Contact forces on a line: energy bounds for AABBC with masses 4 : 4 : 3

Particles on a continuous line, at zero total momentum, have H = Σpᵢ²/2mᵢ − Σgᵢⱼ δ(xᵢ − xⱼ), with ħ = 1, masses m_A = 4, m_B = 4 and m_C = 3, and couplings g_AA = 0, g_AB = 4, g_AC = 2, g_BB = 0 and g_BC = 1. Like particles are bosons. Bound the bottom E of the spectrum of AABBC, and test its stability.

Bounds given as decimals are rounded outwards (lower ones down, upper ones up), and decimal values of ε down. Percentages come from the printed numbers.

Pairs. If the kinetic energy is shared out as Σaᵢⱼpᵢⱼ², with pᵢⱼ conjugate to xᵢ − xⱼ, each attractive pair contributes at least −g²/4a. With μ the reduced mass, the naive a = 1/(8μ) drops the pairs' overall motion, and Hall and Post's a = (mᵢ + mⱼ)/(2μΣm) does not. Their optimized version also mixes spectators' momenta into each pᵢⱼ (particles are numbered alphabetically). Percentages are gaps to the best upper bound, relative to its size.
The attractive pairs AB, AC and BC get a = (1/16, 7/96, 7/96) and E ≥ 4 × (−64) + 2 × (−96/7) + 2 × (−24/7) = −2032/7 (181%), or a = (2/19, 49/456, 49/456) and E ≥ 4 × (−38) + 2 × (−456/49) + 2 × (−114/49) = −8588/49 (70%). With p₁₃ = (p₁ − p₃)/2 − (11/152)p₂ + (27/304)p₄ + (9/304)p₅, p₁₅ = (p₁ − p₅)/2 + (20/127)p₂ + (111/508)(p₃ + p₄) and p₃₅ = (p₃ − p₅)/2 + (51/263)(p₁ + p₂) + (42/263)p₄, the shares can be a = (0.1708, 0.1107, 0.05591), rounded down, and E ≥ −120.7 (17%).

Orderings. Cut space into the orderings of the particles, and split each contact's g into shares y and y′ for the two orderings that meet there. In one ordering, give the particles numbers u that step up by y from left to right. Completing the squares |∂ᵢΨ + 2mᵢuᵢΨ|², with Σmu shifted to 0, absorbs those shares and leaves the energy ε = −2[Σmu² − (Σmu)²/Σm], so E ≥ min ε. One choice is y = g/2. Another is Barta's, 2mᵢuᵢ = −∂ᵢ ln ψ for ψ = exp(−Σκᵢⱼ|xᵢ − xⱼ|) with κ = μg, and then ε is ψ's local energy. Mirror images are counted together.
Here κ = 0 (AA), 8 (AB), 24/7 (AC), 0 (BB) and 12/7 (BC).
ordering | ε for y = g/2 | 2mu from ψ | its ε
AABBC | −824/19 | −136/7, −136/7, 100/7, 100/7, 72/7 | −7988/49
AABCB | −1176/19 | −136/7, −136/7, 100/7, 48/7, 124/7 | −8180/49
AACBB | −348/19 | −136/7, −136/7, 24/7, 124/7, 124/7 | −8564/49
ABABC | −4216/19 | −136/7, −12/7, −24/7, 100/7, 72/7 | −4516/49
ABACB | −3046/19 | −136/7, −12/7, −24/7, 48/7, 124/7 | −4708/49
ABBAC | −2080/19 | −136/7, −12/7, −12/7, 88/7, 72/7 | −4180/49
ABBCA | −978/19 | −136/7, −12/7, −12/7, 24/7, 136/7 | −4756/49
ABCAB | −2476/19 | −136/7, −12/7, 0, 24/7, 124/7 | −4324/49
ABCBA | −104 | −136/7, −12/7, 0, 12/7, 136/7 | −4660/49
ACABB | −1888/19 | −136/7, −24/7, −88/7, 124/7, 124/7 | −7220/49
ACBAB | −2866/19 | −136/7, −24/7, 12/7, 24/7, 124/7 | −4420/49
BAABC | −1816/19 | −124/7, −24/7, −24/7, 100/7, 72/7 | −4180/49
BAACB | −1062/19 | −124/7, −24/7, −24/7, 48/7, 124/7 | −4372/49
BABAC | −4576/19 | −124/7, −24/7, −12/7, 88/7, 72/7 | −3844/49
BACAB | −160 | −124/7, −24/7, 0, 24/7, 124/7 | −3988/49
BBAAC | −992/19 | −124/7, −124/7, 88/7, 88/7, 72/7 | −6644/49
Halving is limited by BABAC, where u = (0, 2, 4, 6, 7) and E ≥ −2[371 − 69²/19] = −4576/19 (133%). Barta's choice is limited by AACBB, and gives E ≥ −8564/49 (69%).

Best shares. Maximizing min ε, with y + y′ ≥ g at each contact, is a convex problem, whose solution is rounded here. The last column compares its multipliers with the orderings' probabilities in the best one-term trial state, each rounded so that they add up to 1.
ordering | y | ε | probability
AABBC | 0, 3.307, 0, 0.179 | −104.5 | 0.076 / 0.062
AABCB | 0, 3.181, −0.256, 0.821 | −104.5 | 0.048 / 0.038
AACBB | 0, 2.332, 1.256, 0 | −104.5 | 0.036 / 0.029
ABABC | 1.853, 0.693, 1.857, 0.021 | −104.5 | 0.091 / 0.094
ABACB | 1.74, 0.819, 1.205, 0.979 | −104.5 | 0.057 / 0.058
ABBAC | 2.258, 0, 2.143, 0.137 | −104.5 | 0.091 / 0.098
ABBCA | 2.455, 0, 0.731, 1.863 | −104.5 | 0.054 / 0.057
ABCAB | 1.995, 0.436, 0.795, 1.728 | −104.5 | 0.058 / 0.063
ABCBA | 2.272, 0.269, 0.269, 2.272 | −104.5 | 0.028 / 0.030
ACABB | 1.42, −0.332, 2.92, 0 | −104.5 | 0.051 / 0.042
ACBAB | 1.67, 0.564, 1.08, 1.545 | −104.5 | 0.059 / 0.060
BAABC | 2.147, 0, 2.328, −0.091 | −104.5 | 0.092 / 0.099
BAACB | 2.26, 0, 1.499, 1.091 | −104.5 | 0.056 / 0.061
BABAC | 1.742, 0.824, 1.672, 0.33 | −104.5 | 0.094 / 0.104
BACAB | 2.005, 0.501, 0.501, 2.005 | −104.5 | 0.029 / 0.033
BBAAC | 0, 3.176, 0, 0.58 | −104.5 | 0.080 / 0.072
So E ≥ −104.5 (1.2%, 0.1 s).

Upper bounds. The state exp(−Σ c × gap between neighbours) is continuous if each rate c depends only on the two groups that the gap separates, and an ordering then has weight Π1/c, as does its mirror image.
Barta's ψ has c = 136/7 (A|ABBC), 124/7 (B|AABC), 72/7 (C|AABB), 272/7 (AA|BBC), 148/7 (AB|ABC), 160/7 (AC|ABB), 248/7 (BB|AAC) and 172/7 (BC|AAB), and the weighted mean of its ε gives E ≤ −101.5. Rates (19, 18, 11, 35, 23, 24, 33, 25) give −102.7, and a sum of six such terms gives −103.3 (6.8 s).

Result. The same method bounds the fragments, whose energies are the break-up thresholds. For the whole cluster, −104.5 ≤ E ≤ −103.3. The thresholds obey E(AABB) ≥ −79.7, E(AABC) ≥ −51.0, E(ABBC) ≥ −46.3 and E(ABC) + E(AB) ≥ −39.5, and the rest are no lower than the last, so AABBC is stable by at least 23.